A parabolic quantum dot with Rashba coupling in a magnetic field

An electron in the continuum plane has H = ½π² + ½r² + 1.5(σ_xπ_y − σ_yπ_x) − 0.1σ_z, with π = p + 0.75(−y, x) for a field B = 1.5, Pauli matrices σ and ħ = m = e = 1. Enclose E, the second level with J = L_z + σ_z/2 = −1/2.

Bounds, including intermediate ones, are rounded outwards (lower ones down, upper ones up). Relative gaps and percentages come from the printed numbers.

The Fock–Darwin frequencies are Ω = √(1 + 0.5625) = 1.25 and Ω ± B/2 = 2 and 0.5. With n₊ and n₋ circular quanta, L_z = n₊ − n₋ and the energy is 1.25 + 2n₊ + ½n₋ − 0.1σ_z. The coupling raises n₊ while turning ↑ to ↓, with the squared element (1.5·2)²(n₊ + 1)/1.25 = 7.2(n₊ + 1), and raises n₋ while turning ↓ to ↑, with 0.45(n₋ + 1). The sector is a chain with energies aᵢ and bonds bᵢ from i to i + 1:
i | n₊, n₋, spin | aᵢ | bᵢ²
0 | 0, 0, ↓ | 1.35 | 0.45
1 | 0, 1, ↑ | 1.65 | 7.2
2 | 1, 1, ↓ | 3.85 | 0.9
3 | 1, 2, ↑ | 4.15 | 14.4
4 | 2, 2, ↓ | 6.35 | 1.35
5 | 2, 3, ↑ | 6.65 | 21.6
6 | 3, 3, ↓ | 8.85 | 1.8
7 | 3, 4, ↑ | 9.15 | 28.8
8 | 4, 4, ↓ | 11.35 | 2.25
9 | 4, 5, ↑ | 11.65 | 36
10 | 5, 5, ↓ | 13.85 | 2.7
11 | 5, 6, ↑ | 14.15 | 43.2

Cutting the chain gives upper bounds. For lower bounds, Cauchy–Schwarz trades each bond b of the tail for shifts −w and −b²/w of its two sites. If the tail then stays above ε, there are at most as many levels below ε as negative pivots dᵢ = aᵢ − ε − bᵢ²/dᵢ₊₁.

Keep 5 sites, with w alternating between 0.52 and 3 from b₄ on. Site 5 becomes 6.65 − 3 − 1.35/0.52 ≥ 1.05, and site 6 becomes 8.85 − 0.52 − 21.6/3 ≥ 1.13. Every two sites these rise by 1.6 and 0.10. At ε = 1.05:
  d₄ = 5.3 − 0.52 ≈ 4.78
  d₃ = 3.1 − 14.4/4.78 ≈ 0.08745
  d₂ = 2.8 − 0.9/0.08745 ≈ −7.49
  d₁ = 0.6 + 7.2/7.49 ≈ 1.56
  d₀ = 0.3 − 0.45/1.56 ≈ 0.012
With one negative pivot, E ≥ 1.05. The plain cut at ε = 1.20 has
  d₄ = 5.15
  d₃ = 2.95 − 14.4/5.15 ≈ 0.1539
  d₂ = 2.65 − 0.9/0.1539 ≈ −3.20
  d₁ = 0.45 + 7.2/3.20 ≈ 2.70
  d₀ = 0.15 − 0.45/2.70 ≈ −0.017
With two negative pivots, E ≤ 1.20.

Keep 10 sites, with w alternating between 2.9 and 0.27 from b₉ on. Site 10 becomes 13.85 − 0.27 − 36/2.9 ≥ 1.166206, and site 11 becomes 14.15 − 2.9 − 2.7/0.27 ≥ 1.250000. Every two sites these rise by 0.017 and 0.83. At ε = 1.057668:
  d₉ = 10.592332 − 2.9 ≈ 7.692332
  d₈ = 10.292332 − 2.25/7.692332 ≈ 9.99983292
  d₇ = 8.092332 − 28.8/9.99983292 ≈ 5.21228388
  d₆ = 7.792332 − 1.8/5.21228388 ≈ 7.446993941
  d₅ = 5.592332 − 21.6/7.446993941 ≈ 2.691832796
  d₄ = 5.292332 − 1.35/2.691832796 ≈ 4.790814966
  d₃ = 3.092332 − 14.4/4.790814966 ≈ 0.086580348
  d₂ = 2.792332 − 0.9/0.086580348 ≈ −7.602637
  d₁ = 0.592332 + 7.2/7.602637 ≈ 1.539372
  d₀ = 0.292332 − 0.45/1.539372 ≈ 0.0000050
With one negative pivot, E ≥ 1.057668. The plain cut at ε = 1.057700 has
  d₉ = 10.5923
  d₈ = 10.2923 − 2.25/10.5923 ≈ 10.07988155
  d₇ = 8.0923 − 28.8/10.07988155 ≈ 5.23512357
  d₆ = 7.7923 − 1.8/5.23512357 ≈ 7.44846857
  d₅ = 5.5923 − 21.6/7.44846857 ≈ 2.69237503
  d₄ = 5.2923 − 1.35/2.69237503 ≈ 4.79088397
  d₃ = 3.0923 − 14.4/4.79088397 ≈ 0.08659164
  d₂ = 2.7923 − 0.9/0.08659164 ≈ −7.601313
  d₁ = 0.5923 + 7.2/7.601313 ≈ 1.5395048
  d₀ = 0.2923 − 0.45/1.5395048 ≈ −0.0000018
With two negative pivots, E ≤ 1.057700.

In exact arithmetic, with gaps relative to the oscillator energy 1.25:
sites | first w | lower | upper | relative gap | seconds
2 | 2.9 | 0.3 | 2.2 | 1.5 | 0.03
3 | 1.3 | 0.3 | 1.6 | 1.0 | 0.04
4 | 3.1 | 0.99 | 1.49 | 0.40 | 0.04
5 | 0.52 | 1.05 | 1.20 | 0.12 | 0.05
6 | 3 | 1.052 | 1.133 | 0.065 | 0.04
8 | 2.9 | 1.0576 | 1.0602 | 0.0021 | 0.04
10 | 2.9 | 1.057668 | 1.057700 | 2.6e-5 | 0.04
12 | 2.9 | 1.05766917 | 1.05766938 | 1.7e-7 | 0.04
15 | 0.24 | 1.05766918081 | 1.05766918083 | 1.6e-11 | 0.04

The eigenstate's weights on sites 0 to 9 are about 0.1585, 0.0301, 0.0037, 0.4502, 0.2825, 0.0526, 0.0205, 0.0014, 3.9e-4 and 1.5e-5 (uncertified). They give ⟨σ_z⟩ ≈ 0.069. Second-order perturbation theory from site 1 gives 1.65 + 0.45/0.3 − 7.2/2.2 ≈ −0.123, which is below the best lower bound by 94% of 1.25.

The lowest level at six values of J:
J | without the coupling | lower | upper
3/2 | 3.15 | 0.23348 | 0.23349
1/2 | 1.15 | −0.71804 | −0.71803
−1/2 | 1.35 | −0.44134 | −0.44133
−3/2 | 1.85 | −0.12565 | −0.12564
−5/2 | 2.35 | 0.21365 | 0.21366
−7/2 | 2.85 | 0.56925 | 0.56926
Of these, J = 1/2 is the lowest.